Casimir bounds for a Heisenberg magnet on a pentagon

Site i has spin sᵢ and spin vector Sᵢ (ħ = 1). Enclose the lowest eigenvalue E₀ of
  (a) H = 2S₁·S₂ + 2S₁·S₅ + 2S₂·S₃ + 2S₃·S₄ + S₄·S₅, with all spins 1/2
  (b) H = 3S₁·S₂ + 3S₁·S₅ + 3S₂·S₃ + S₃·S₄ + S₄·S₅, with all spins 1/2
  (c) H = −S₁·S₂ − S₁·S₅ − S₂·S₃ + S₃·S₄ + S₄·S₅, with all spins 1/2
  (d) H = S₁·S₂ + 2S₁·S₅ + 2S₂·S₃ + S₃·S₄ + S₄·S₅, with all spins 1

Bounds are rounded outwards (lower ones down, upper ones up). Percentages come from the rounded numbers as printed.

(a) Giving each term its own lowest eigenvalue, E₀ ≥ −27/4. Larger blocks can do better, and the addition of angular momenta solves some of them.

If the spins of two groups of sites add up to p ≥ q, the scalar product of their spin vectors is at least −q(p + 1). Allowing stars (a site with some of its neighbours), write H as the sum of the left sides in
  (3/2)S₁·(S₂ + S₅) ≥ −(3/2)·(1/2)·2 = −3/2
  (1/2)S₂·(S₁ + S₃) ≥ −(1/2)·(1/2)·2 = −1/2
  (3/2)S₃·(S₂ + S₄) ≥ −3/2
  (1/2)S₄·(S₃ + S₅) ≥ −1/2
  (1/2)S₅·(S₁ + S₄) ≥ −1/2
The shared terms add up: 3/2 + 1/2 = 2 for S₁·S₂, S₁·S₅, S₃·S₄; 1/2 + 3/2 = 2 for S₂·S₃; 1/2 + 1/2 = 1 for S₄·S₅. So E₀ ≥ −9/2 = −4.5.

For an upper bound, take a + b − c, where a = (1,2)(3,4), b = (1,5)(3,4), c = (1,5)(2,3) are products of singlets (↑↓ − ↓↑)/√2, with the free spin up. Between two of them, Sᵢ·Sⱼ is −3/4 or 3/4 times the overlap if their bonds link i to j in an odd or even number of steps, and otherwise 0. So
  ⟨a|H|a⟩ = (3/4)(−2 − 2) = −3
  ⟨a|b⟩ = 1/2, ⟨a|H|b⟩ = (3/8)(−2 − 2 − 2) = −9/4
  ⟨a|c⟩ = −1/4, ⟨a|H|c⟩ = (−3/16)(−2 − 2 − 2 − 2 + 1) = 21/16
  ⟨b|H|b⟩ = (3/4)(−2 − 2) = −3
  ⟨b|c⟩ = −1/2, ⟨b|H|c⟩ = (−3/8)(−2 − 2 − 2) = 9/4
  ⟨c|H|c⟩ = (3/4)(−2 − 2) = −3
and ⟨H⟩ = [−3 + 2·(−9/4) − 2·(21/16) − 3 − 2·(9/4) − 3]/[1 + 2·(1/2) − 2·(−1/4) + 1 − 2·(−1/2) + 1] = −15/4 = −3.75.

Hence −4.5 ≤ E₀ ≤ −3.75, a gap of 20% of the trial energy's depth below the spectrum's mean (at 0). Numerically (uncertified) E₀ ≈ −3.7500, so the lower bound has all of the slack.

(b) Term by term, E₀ ≥ −33/4.

Allowing stars, write H as the sum of the left sides in
  S₁·S₅ ≥ −(1/2)·(3/2) = −3/4
  S₁·(S₂ + S₅) ≥ −(1/2)·2 = −1
  2S₂·(S₁ + S₃) ≥ −2·(1/2)·2 = −2
  S₃·(S₂ + S₄) ≥ −1
  S₅·(S₁ + S₄) ≥ −1
Here 1 + 1 + 1 = 3 for S₁·S₅; 1 + 2 = 3 for S₁·S₂; 2 + 1 = 3 for S₂·S₃. So E₀ ≥ −23/4 = −5.75.

For an upper bound, take 3a − b, where a = (1,5)(2,3), b = (1,2)(3,5). So
  ⟨a|H|a⟩ = (3/4)(−3 − 3) = −9/2
  ⟨a|b⟩ = −1/2, ⟨a|H|b⟩ = (−3/8)(−3 − 3 − 3) = 27/8
  ⟨b|H|b⟩ = (3/4)(−3) = −9/4
and ⟨H⟩ = [9·(−9/2) − 6·(27/8) − 9/4]/[9 − 6·(−1/2) + 1] = −63/13 ≤ −4.8461.

Hence −5.75 ≤ E₀ ≤ −4.8461, a gap of 19% of the trial energy's depth below the spectrum's mean (at 0). Numerically E₀ ≈ −4.9171, so the lower bound has 92% of the slack.

(c) Term by term, E₀ ≥ −9/4.

Allowing stars, write H as the sum of the left sides in
  −S₁·S₂ ≥ −1/4
  −S₁·S₅ ≥ −1/4
  −S₂·S₃ ≥ −1/4
  S₄·(S₃ + S₅) ≥ −1
So E₀ ≥ −7/4 = −1.75.

For an upper bound, take the state with
  S₃ + S₅ (spin 1) and S₄ coupled to spin 1/2 up, with scalar product −1 and ⟨S₃ᶻ⟩ = ⟨S₅ᶻ⟩ = 1/3, ⟨S₄ᶻ⟩ = −1/6
  S₁ᶻ = S₂ᶻ = 1/2
In a group of sites at its largest spin p, Sᵢ acts as sᵢ/p times the group's spin, and an inner bond gives sᵢsⱼ. The moments follow from a rule: if spins p and q are coupled to total spin S with Sᶻ = S, the first has the mean z component [S(S+1) + p(p+1) − q(q+1)]/(2S + 2). A bond between separate factors of the state gives ⟨Sᵢᶻ⟩⟨Sⱼᶻ⟩. This gives ⟨H⟩ = −(1/2)·(1/2) − (1/2)·(1/3) − (1/2)·(1/3) − 1/2 − 1/2 = −19/12 ≤ −1.5833.

Hence −1.75 ≤ E₀ ≤ −1.5833, a gap of 11% of the trial energy's depth below the spectrum's mean (at 0). Numerically E₀ ≈ −1.6456, so the lower bound has 63% of the slack.

(d) Term by term, E₀ ≥ −14.

Allowing stars, write H as the sum of the left sides in
  S₁·S₅ ≥ −1·2 = −2
  S₂·(S₁ + S₃) ≥ −1·3 = −3
  S₃·(S₂ + S₄) ≥ −3
  S₅·(S₁ + S₄) ≥ −3
Here 1 + 1 = 2 for S₁·S₅, S₂·S₃. So E₀ ≥ −11.

For an upper bound, take the state with
  S₁ + S₄ (spin 2) and S₅ coupled to spin 1 up, with scalar product −3 and ⟨S₁ᶻ⟩ = ⟨S₄ᶻ⟩ = 3/4, ⟨S₅ᶻ⟩ = −1/2
  the singlet S₂·S₃ = −2
This gives ⟨H⟩ = 2·(−3/2) + 2·(−2) − 3/2 = −17/2 = −8.5.

Hence −11 ≤ E₀ ≤ −8.5, a gap of 29% of the trial energy's depth below the spectrum's mean (at 0). Numerically E₀ ≈ −9.1979, so the lower bound has 72% of the slack.